A Delsarte–Yudin test of an extended cyclic code of length 22 and dimension 10 over GF(2) as a ground state of −ln r on S²¹

N = 1024 classical particles lie on the unit sphere in ℝ²², and r is the chord between two. The energy E sums −ln r over all 523776 pairs, and E₀ is its minimum. The candidate is the sequences of length 21 over GF(2) that obey the linear recurrence with characteristic polynomial z¹⁰ + z⁸ + z⁶ + z⁴ + z³ + 1, each followed by its sum, with each symbol replaced by ±1 and the whole vector normalized.

Bounds are rounded outwards (lower ones down, upper ones up). Unlike other decimals, differences from a bound (also as percentages) use its printed value, and shares of the slack are rounded so that they add up.

Words that differ in w places have the inner product 1 − (1/11)w. The code is linear, and listing it gives each word's partners as 21 at w = 6, 210 at w = 8, 280 at w = 10, 280 at w = 12, 210 at w = 14, 21 at w = 16, 1 at w = 22.

With t = x·y = 1 − r²/2, a pair has f(t) = −½ ln(2 − 2t). The zonal polynomials of S²¹ are P₁ = t, P₂ = (22t² − 1)/21, P₃ = (8t³ − t)/7, P₄ = (208t⁴ − 48t² + 1)/161, P₅ = (728t⁵ − 260t³ + 15t)/483, P₆ = (1456t⁶ − 728t⁴ + 78t² − 1)/805, … Decimals are calculated from unrounded values, and then rounded.
t | partners n | f | P₂ | P₃ | P₄ | P₅
−1 | 1 | −0.69314718 | 1 | −1 | 1 | −1
−5/11 | 21 | −0.53392032 | 13/77 | −395/9317 | −559/2357201 | 0.0071917
−3/11 | 210 | −0.46715462 | 1/33 | 21/1331 | −2969/336743 | 651/3704173
−1/11 | 280 | −0.39007928 | −3/77 | 113/9317 | 9041/2357201 | −0.0024282
1/11 | 280 | −0.2989185 | −3/77 | −113/9317 | 9041/2357201 | 0.0024282
3/11 | 210 | −0.18734672 | 1/33 | −21/1331 | −2969/336743 | −651/3704173
5/11 | 21 | −0.043505688 | 13/77 | 395/9317 | −559/2357201 | −0.0071917
So E/N = ½ Σ n f = −171.59188. The candidate's structure factors S_k = 1 + Σ n P_k are S₁ = 0, S₂ = 0, S₃ = 0, S₄ = 13312/30613, S₅ = 0, S₆ = 2.2725, so it's a 3-design. Any configuration's S_k are sums of squares, and for h = Σ c_k P_k,
2E/N = 1024c₀ − h(1) + Σ n (f − h) + Σ_(k≥1) c_k S_k.
A bound needs h ≤ f and c₁, c₂, … ≥ 0.

In an ideal 5-design, the 1023 partners would have Σt = −1, Σt² = 501/11, Σt³ = −1, Σt⁴ = 53/11, Σt⁵ = −1. Gauss quadrature puts them at the roots of 856t³ + 264t² − 85t − 11, that is at −0.4629, −0.1064, 0.2609, with weights 67.04, 597.3, 358.66. Let h touch f nearby. The divided differences of f at −3/7, −3/7, −1/7, −1/7, 1/4, 1/4 are
order 0: −0.52491106, −0.52491106, −0.41333929, −0.41333929, −0.20273255, −0.20273255
order 1: 0.35, 0.39050121, 0.4375, 0.53608986, 0.66666667
order 2: 0.14175425, 0.16449575, 0.25095602, 0.33237731
order 3: 0.079595237, 0.12741514, 0.20725421
order 4: 0.07047143, 0.11765758
order 5: 0.06953748
Newton's products expand as
t + 3/7 = 3/7 + P₁
(t + 3/7)² = 247/1078 + (6/7) P₁ + (21/22) P₂
(t + 3/7)²(t + 1/7) = 541/7546 + (169/392) P₁ + (21/22) P₂ + (7/8) P₃
(t + 3/7)²(t + 1/7)² = 12609/422576 + (73/343) P₁ + (1299/2002) P₂ + P₃ + (161/208) P₄
(t + 3/7)²(t + 1/7)²(t − 1/4) = 3743/1690304 + (15333/499408) P₁ + (8763/56056) P₂ + (51/112) P₃ + (575/832) P₄ + (69/104) P₅
So h = −0.33446798 + 0.52295219 P₁ + 0.26788412 P₂ + 0.17178165 P₃ + 0.10260535 P₄ + 0.046135443 P₅. The slack f − h = (t + 3/7)²(t + 1/7)²(t − 1/4)² f⁽⁶⁾(ξ)/720 is nonnegative, like every derivative of f. Hence E₀/N ≥ (1024c₀ − h(1))/2 ≈ (1024 × (−0.33446798) − 0.7768908)/2, and
−171.6361 ≤ E₀/N ≤ −171.5918.

These bounds differ by 0.0443, which is 8.0% of the 0.554 saved over random positions. Of the slack, 13.3% comes from t = −1, under 0.1% from t = −5/11, 1.2% from t = −3/11, 0.6% from t = −1/11, 7.4% from t = 1/11, 0.8% from t = 3/11, 26.2% from t = 5/11 and 50.5% from S₄.

Lower degrees give −177.6 (degree 1, contacts at −0.001), −174.0 (degree 2, contacts at −1, 0.044), −171.79 (degree 3, contacts at −0.222, 0.201) and −171.681 (degree 4, contacts at −1, −0.183, 0.227).